Nucleation of superconductivity at a surface in a reversing magnetic field

The linearized Ginzburg–Landau operator H = −∂²/∂x² + (−i∂/∂y − A(x))² + V(x) acts in the continuum half-plane, with ∂ψ/∂x = 0 at x = 0. The field B = A′ is −2 for 0 < x < 0.5 and 1 for x > 0.5, and A(0) = 0. V is −0.5 for 0 < x < 0.5, and otherwise 0. Enclose E, the bottom of the spectrum.

Bounds are rounded outwards (lower ones down, upper ones up), and the least values of G and the parabolas' minima are rounded down. Gaps come from the printed numbers.

Here A = −2x and x − 1.5 in turn. For ψ = e^(iky)f(x), the potential for f is (A − k)² + V, with lowest level E(k).

From above, take f = 15 − 2x − x² on 0 < x < 3, and 0 elsewhere.
x | ∫f² | ∫f′² | ∫Af² | ∫A²f²
0 to 0.5 | 49913/480 | 19/6 | −48473/960 | 111371/3360
0.5 to 3 | 18875/96 | 485/6 | −22375/384 | 185375/2688
The best k is ⟨A⟩ ≈ −0.3618, with energy 0.2794 + 0.3397 − 0.1309 − 0.1730 (the last from V), so E ≤ 0.316.

At k = −0.4, for any continuous F, expanding ∫(f′ + Ff)² ≥ 0 bounds E(k) by the least of G = F′ − F² + (A + 0.4)² + V.
x | F | G | least
0 to 0.25 | 0.68x | 0.34 − 1.6x + 3.5376x² | 0.159
0.25 to 0.5 | 0.68x | 0.34 − 1.6x + 3.5376x² | 0.161
0.5 to 0.75 | 0.24 + 0.2x | 1.3524 − 2.296x + 0.96x² | 0.170
0.75 to 1 | 0.09 + 0.4x | 1.6019 − 2.272x + 0.84x² | 0.169
1 to 1.25 | −0.03 + 0.52x | 1.7291 − 2.1688x + 0.7296x² | 0.158
1.25 to 1.5 | −0.13 + 0.6x | 1.7931 − 2.044x + 0.64x² | 0.167
1.5 to 1.75 | −0.13 + 0.6x | 1.7931 − 2.044x + 0.64x² | 0.161
1.75 to 2 | −0.13 + 0.6x | 1.7931 − 2.044x + 0.64x² | 0.176
above 2 | −0.73 + 0.9x | 1.5771 − 0.886x + 0.19x² | 0.544
The boundary term has the right sign, as F(0) = 0 ≥ 0, so E(−0.4) ≥ 0.158, against an uncertified estimate of 0.251.

Outside −3.5 ≤ k ≤ 2.5, |A − k| ≥ 2.5 for 0 ≤ x ≤ 0.5. Any zero of A − k then has 2.5 magnetic lengths of uniform field on each side. Cut out with Neumann ends, that oscillator starts above 0.98|B|, and the potential is higher everywhere else, so E(k) ≥ 0.98. In between, E(k) − k² is a minimum of functions linear in k, so it's concave and lies above its chords. Fine step potentials bound E(k) at each node:
k | E(k) ≥ | parabola below E back to the last node (rounded) | its minimum
−3.5 | 9.018 | – | –
−0.7 | 0.309 | k² + 1.0896k + 0.5818 | 0.309 at −0.7
−0.4 | 0.251 | k² + 0.9067k + 0.4537 | 0.248 at −0.45
0 | 0.394 | k² + 0.7575k + 0.3940 | 0.250 at −0.38
1.1 | 0.981 | k² − 0.5664k + 0.3940 | 0.313 at 0.28
2.5 | 0.999 | k² − 3.58714k + 3.71686 | 0.499 at 1.79
The weakest stretch, −0.7 to −0.4, gives E ≥ 0.248.

Finite elements at k = −0.436 give E ≤ 0.250449. Adding nodes where the bound is weakest, with each E(k) bounded to five places:
nodes | weakest k | lower | gap/max abs(B) | seconds
2 | 0.17 | −4.5 | 2.4 | 0.4
4 | −0.52 | 0.12 | 0.065 | 0.6
7 | −0.43 | 0.25023 | 1.1e-4 | 1
8 | −0.44 | 0.250366 | 4.2e-5 | 1
With 8 nodes, the parabolas stay above the unrounded upper bound outside [−0.46, −0.4], so any minimizing k lies there.

At k = −0.436, ⟨x⟩ ≈ 0.75, ⟨(A − k)²⟩ ≈ 0.166 and E″ ≈ 1.7, and the regions hold 0.4070 and 0.5930 of the state (uncertified). The band dips at least 0.749 below the bulk Landau level 1.